Three-photon Rabi model with a Kerr term: bounds on ⟨σz⟩

A doublet (σz = ±1, σ₊ = σ₋† = |↑⟩⟨↓|) couples to an untruncated oscillator a. In units of a's quantum,
H = a†a + σz + 0.25a†²a² + 0.02(a³ + a†³)(σ₊ + σ₋).
Enclose ⟨σz⟩ in the lowest of the states that H connects to |0,↑⟩ (no quanta).

Bounds are rounded outwards (lower ones down, upper ones up), and pivots are rounded down. Widths come from the printed numbers.

a³σ₋ annihilates |0,↑⟩, and a†³σ₋ and a†³σ₊ alternately generate |0,↑⟩, |3,↓⟩, |6,↑⟩, |9,↓⟩, |12,↑⟩, …. In this chain d(n) = ⟨n|H|n⟩ and β(n) = ⟨n−1|H|n⟩², counting sites from 0.
|6j,↑⟩: d(2j) = 6j + 1 + 0.25(6j)(6j−1) = 9j² + 4.5j + 1, β(2j) = 0.0004(6j)(6j−1)(6j−2).
|6j+3,↓⟩: d(2j+1) = (6j+3) − 1 + 0.25(6j+3)(6j+2) = 9j² + 13.5j + 3.5, β(2j+1) = 0.0004(6j+3)(6j+2)(6j+1).
Thus d = 1, 3.5, 14.5, 26, 46, 66.5, 95.5, 125, … and β = 0, 0.0024, 0.048, 0.2016, 0.528, 1.092, 1.9584, 3.192, ….

The lowest state is a trial state for H + εσz, whose lowest level therefore obeys E(ε) ≤ E(0) + ε⟨σz⟩. So E(0) is needed from above, and E(±ε) from below. The state ψ = (50, −1) has Σψ² = 2501 and Σdψ² = 2500 + 3.5 = 2503.5, and the links subtract 2(50√0.0024) ≥ 4.89, so ⟨H⟩ ≤ (2503.5 − 4.89)/2501 ≤ 0.9991. Its own value of σz, (2500 − 1)/2501 ≈ 0.999, is no bound.

For ε = 0.05, d(2j) = 9j² + 4.5j + 1.05 and d(2j+1) = 9j² + 13.5j + 3.45. For any weight q > 0, a link can lower the energy by at most qψ(n)² + (β/q)ψ(n−1)², by a completed square. So H ≥ diag R, with R(n) = d(n) − q(n) − β(n+1)/q(n+1) and q(0) = 0. The weights q(2j) = 0.25(6j)(6j−1) and q(2j+1) = 0.25(6j+3)(6j+2) give
R(2j) = 9j² + 4.5j + 1.05 − 0.25(6j)(6j−1) − 0.0016(6j+1) = 5.9904j + 1.0484,
R(2j+1) = 9j² + 13.5j + 3.45 − 0.25(6j+3)(6j+2) − 0.0016(6j+4) = 5.9904j + 1.9436.
Beyond site 3, R(n) ≥ R(4) = 13.0292 ≥ x = 1.0488, so there the pivots of H − x, eliminated inwards by p(n) = d(n) − x − β(n+1)/p(n+1), are at least q(n). From q(4) = 33, rounding down:
p(3): 24.9012 − 0.528/33 → 24.8852
p(2): 13.5012 − 0.2016/24.8852 → 13.493
p(1): 2.4012 − 0.048/13.493 → 2.3976
p(0): 0.0012 − 0.0024/2.3976 → 0.0001
All are positive, so E(0.05) ≥ 1.0488.

For ε = −0.05, d(2j) = 9j² + 4.5j + 0.95 and d(2j+1) = 9j² + 13.5j + 3.55. The same q gives R(2j) = 5.9904j + 0.9484 and R(2j+1) = 5.9904j + 2.0436. Beyond site 3, R(n) ≥ R(4) = 12.9292 ≥ x = 0.9489, and from q(4) = 33:
p(3): 25.1011 − 0.528/33 → 25.0851
p(2): 13.5011 − 0.2016/25.0851 → 13.493
p(1): 2.6011 − 0.048/13.493 → 2.5975
p(0): 0.0011 − 0.0024/2.5975 → 0.0001
So E(−0.05) ≥ 0.9489.

Hence ⟨σz⟩ ≥ (1.0488 − 0.9991)/0.05 = 0.994 and ⟨σz⟩ ≤ (0.9991 − 0.9489)/0.05 = 1.004 (which is trivial). With more digits in the energies:
last site kept | ε | lower | upper | width/range of σz
1 | ±0.1 | 0.99913 | 0.99932 | 9.5e-5
1 | ±0.01 | 0.99897 | 0.99949 | 2.6e-4
1 | ±0.001 | 0.9967 | 1.0017 | 0.0025
3 | ±0.1 | 0.99916 | 0.99929 | 6.5e-5
3 | ±0.01 | 0.999224 | 0.999237 | 6.5e-6
3 | ±0.001 | 0.9992300 | 0.9992314 | 7.0e-7
5 | ±0.1 | 0.99916 | 0.99929 | 6.5e-5
5 | ±0.01 | 0.999224 | 0.999237 | 6.5e-6
5 | ±0.001 | 0.9992300 | 0.9992314 | 7.0e-7

The curvature −E″(0) ≈ 0.0012 adds about 0.0012|ε| to the width at small ε, while errors in the energies are divided by |ε|. From the row with last site 5 and ε = ±0.001, 0.9992300 ≤ ⟨σz⟩ ≤ 0.9992314.